Classical spins with Kitaev and off-diagonal terms on the triangular lattice, with J₁, K₁, Γ₁ and J₃

The infinite triangular lattice consists of the integer points (x, y), with metric R² = x² + xy + y². Each site has a classical unit vector S in three dimensions, and each pair of class 1 has the energy J₁ S·S′ + K₁ S_γS′_γ − Γ₁ n_αn_β(S_αS′_β + S_βS′_α) and each pair of class 3 has the energy J₃ S·S′. For the separation (x, y) from S to S′, n is the shortest integer vector along (x + y, −x, −y), γ is the axis on which n vanishes, and α, β are the axes on which n is not zero.

class | R² | example | pairs per site
1 | 1 | (0,0) to (1,0) | 3
3 | 4 | (0,0) to (2,0) | 3

Bound the ground-state energy per site, E₀, for (J₁, K₁, Γ₁, J₃) = (3, −6, 5, 2), (1, −2, −2, −1), (−2, 5, 6, 1) and (1, 2, 1, 1).

Decimal bounds are rounded outwards (lower ones down, upper ones up). Gaps come from the printed bounds.

The Luttinger–Tisza method relaxes |S| = 1 on every site to ⟨|S|²⟩ = 1 on average. The energy is then a quadratic form in Fourier modes, so E₀ ≥ min λ(k), where λ is the lowest eigenvalue of Λ = ½ Σ M e^(ik·r), summed over the separations r, with M the matrix of a bond S·MS′. Here k·r = ux + vy. The nonzero upper entries are
Λ(x,x) = J₁(cos u + cos(u−v) + cos v) + K₁ cos(u−v) + J₃(cos 2u + cos(2u−2v) + cos 2v)
Λ(x,y) = Γ₁ cos u
Λ(x,z) = Γ₁ cos v
Λ(y,y) = J₁(cos u + cos(u−v) + cos v) + K₁ cos v + J₃(cos 2u + cos(2u−2v) + cos 2v)
Λ(y,z) = Γ₁ cos(u−v)
Λ(z,z) = J₁(cos u + cos(u−v) + cos v) + K₁ cos u + J₃(cos 2u + cos(2u−2v) + cos 2v)

Symmetric points of the zone, with some exact eigenvalues, are:
k₁ = (0°, 0°): 3J₁ + K₁ − Γ₁ + 3J₃ (×2), 3J₁ + K₁ + 2Γ₁ + 3J₃
k₂ = (180°, 0°): 3J₃ − J₁ − K₁ − Γ₁, and two more
k₃ = (−120°, 120°): (−3J₁ − K₁ − 2Γ₁ − 3J₃)/2, (Γ₁ − 3J₁ − K₁ − 3J₃)/2 (×2)

For (3, −6, 5, 2), the largest singular value of M is 8 in class 1 and 2 in class 3, so term by term E₀ ≥ −3·8 − 3·2 = −30.
In floating point, λ = 4, −5.5567, −19/2 at the symmetric points. The least found is −10, at k = (180°, 90°). A grid of N steps along each reciprocal period misses at most B(2π/N)²/8, where B sums bounds on Λ's second derivatives in those phases. With B = 64, the grids N = 8, 64, 8192 (refined only where needed, in interval arithmetic) each have the least λ = −10, and so prove E₀ ≥ −15.0, −10.078, −10.0001, in 0.2 s.
Collinear spins with periods (1,1), (2,−2), pointing along [0,−1,−1] at (0,0), (0,1); [0,1,1] at (1,0), (2,0), have energies per site, coupling by coupling, of (−3, 0, −5, −2) and E = −10. So −10.0001 ≤ E₀ ≤ −10. Relative to the size of the upper bound, the gaps were 200% (terms) and 0.0010% (Luttinger–Tisza, all from the grid and rounding).

For (1, −2, −2, −1), the largest singular value of M is 3 in class 1 and 1 in class 3, so term by term E₀ ≥ −3·3 − 3·1 = −12.
Here λ = −6, −8, 0 at the symmetric points. The least found is −8, at k₂. With B = 28, the grids N = 8, 64, 8192 each have the least λ = −8, and so prove E₀ ≥ −10.2, −8.034, −8.0001.
Collinear spins with periods (1,0), (−1,2), pointing along [1,1,−2] at (0,0); [−1,−1,2] at (0,1), have energies (−1, −2/3, −10/3, −3) and E = −8. So −8.0001 ≤ E₀ ≤ −8. The gaps were 50% (terms) and 0.0013% (Luttinger–Tisza, all from the grid and rounding).

For (−2, 5, 6, 1), the largest singular value of M is 8 in class 1 and 1 in class 3, so term by term E₀ ≥ −3·8 − 3·1 = −27.
Here λ = −4, −6, −7 at the symmetric points. The least found is −9.0625, at k = (97.2°, 0°). With B = 48, the grids N = 8, 64, 8192 have the least λ = −9, −9.0596, −9.0625, and so prove E₀ ≥ −12.8, −9.118, −9.0626. The eigenvector there is linearly polarized.
Collinear spins with periods (1,0), (−2,4), pointing along [1,−1,0] at (0,0), (0,3); [−1,1,0] at (0,1), (0,2), have energies (−2, 0, −6, −1) and E = −9. So −9.0626 ≤ E₀ ≤ −9. The gaps were 200% (terms) and 0.70% (Luttinger–Tisza).

For (1, 2, 1, 1), the largest singular value of M is 3 in class 1 and 1 in class 3, so term by term E₀ ≥ −3·3 − 3·1 = −12.
Here λ = 7, −1, −5 at the symmetric points. The least found is −5, at k₃. With B = 26, the grids N = 8, 64, 8192 have the least λ = −4.3461, −4.9911, −5.0000, and so prove E₀ ≥ −6.4, −5.023, −5.0001.
Coplanar spins, optimized in the 23-site cell with periods (1,1), (−11,12) (directions not listed), have energies (−1.4775, −1.0725, −0.3818, −1.4363) and E ≤ −4.3681. So −5.0001 ≤ E₀ ≤ −4.3681. The gaps were 175% (terms) and 14% (Luttinger–Tisza).